Certified correlations of the spin-(1, ½) Heisenberg ladder with unequal legs

Each cell n ∈ ℤ has spins aₙ and bₙ of lengths 1 and ½ (ħ = 1), and

H = Σₙ [aₙ·aₙ₊₁ + 1.5 bₙ·bₙ₊₁ + 2 aₙ·bₙ].

Bound the mean of O = bₙ·bₙ₊₁, averaged over n, in every ground state, and then other correlations.

Bounds are rounded outwards (lower ones down, upper ones up). Widths come from the printed bounds.

The spectrum of O runs from −0.75 to 0.25. A matrix-product state of bond dimension χ = 48 has energy at most U = −3.2615 per cell. A ground state of H is a trial state for H + tΣₙO, so if that operator's energy is at least L(t), then t⟨O⟩ ≥ L(t) − U.

For t = 2, that operator is the sum of the translates of

K = 0.5 a₂·a₃ + 0.5 a₃·a₄ + 1.7 b₁·b₂ + 1.8 b₂·b₃ + 1.4 a₂·b₂ + 0.6 a₃·b₃.

The lowest sectors of K begin at −3.702 for total spin ½, −4.1322 for 3/2 and −2.937 for 5/2. So ⟨O⟩ ≥ (−4.133 + 3.2615)/2 ≥ −0.436.

For t = −2, take

K = 0.55 a₁·a₂ + 0.45 a₂·a₃ − 0.5 b₁·b₂ + 0.35 a₁·b₁ + 1.65 a₂·b₂.

The lowest sectors of K begin at −2.485 for total spin 0, −2.9824 for 1 and −2.669 for 2. So ⟨O⟩ ≤ (−2.983 + 3.2615)/(−2) ≤ −0.139.

Averaged over translations, any state's density matrix on the consecutive sites b₁, a₂, b₂, a₃, b₃, a₄, b₄, a₅, b₅ (written b₁…b₅) has equal marginals on its first and last seven spins. Minimizing the energy over all such matrices, at round values of t picked with hindsight from the optimization below, gives:

t | L(t) | ⟨O⟩
−2 | −2.911 | ≤ −0.175
−1 | −3.086 | ≤ −0.175
−0.5 | −3.205 | ≤ −0.113
1 | −3.655 | ≥ −0.394
2 | −4.007 | ≥ −0.373
5 | −5.184 | ≥ −0.385

With t optimized for each side, and shown rounded, the interval closes as follows. Each row rests on separate certificates, which are not printed. Widths are fractions of the operator's spectral range.

best cluster tried of each length, by L(0) | L(0) | best t (lower, upper) | ⟨O⟩ | width | time
a₁…b₂ | −3.976 | 27, −3.03 | −0.748 to −0.011 | 74% | 0.06 s
a₁…a₃ | −3.457 | 1.72, −1.92 | −0.636 to −0.148 | 49% | 0.1 s
b₁…a₄ | −3.400 | 3.08, −1.79 | −0.409 to −0.154 | 26% | 0.1 s
b₁…b₄ | −3.378 | 2.66, −1.66 | −0.398 to −0.165 | 23% | 0.2 s
a₁…b₄ | −3.378 | 2.66, −1.66 | −0.398 to −0.165 | 23% | 0.4 s
b₁…b₅ | −3.341 | 2.28, −1.4 | −0.373 to −0.183 | 19% | 4 s

Without any U, b₁…b₅ allows −0.468 to 0.25; with U = −2.37499 (χ = 1), −0.466 to 0.105; with U = −3.005 (χ = 2), −0.431 to −0.060; with U = −3.208 (χ = 4), −0.392 to −0.150; with U = −3.25 (χ = 8), −0.378 to −0.175.

The same method bounds other means. The last two columns, from the density matrix that gives L(0) and from the trial state, are uncertified.

operator | spectral range | proved on b₁…b₅ | width | at L(0) | trial state
aₙ·aₙ₊₁ | 3 | −1.346 to −1.085 | 8.7% | −1.238 | −1.170
bₙ·bₙ₊₁ | 1 | −0.373 to −0.183 | 19% | −0.289 | −0.274
aₙ·bₙ | 1.5 | −0.946 to −0.679 | 18% | −0.835 | −0.840
bₙ·aₙ₊₁ | 1.5 | 0.364 to 0.489 | 8.3% | 0.448 | 0.428
bₙ·aₙ₊₂ | 1.5 | −0.549 to −0.190 | 24% | −0.391 | −0.311
aₙ·aₙ₊₂ | 3 | 0.525 to 0.959 | 14% | 0.810 | 0.668
bₙ·bₙ₊₂ | 1 | 0.069 to 0.233 | 16% | 0.174 | 0.140
bₙ·aₙ₊₃ | 1.5 | 0.112 to 0.476 | 24% | 0.385 | 0.229
aₙ·aₙ₊₃ | 3 | −1.204 to −0.330 | 29% | −0.946 | −0.528

These averages over n have consequences. The spins aₙ and aₙ₊₁ are entangled for at least some n, as −1.085 < −1, the limit for separable states. The spins aₙ and bₙ are entangled for at least some n, as −0.679 < −0.5.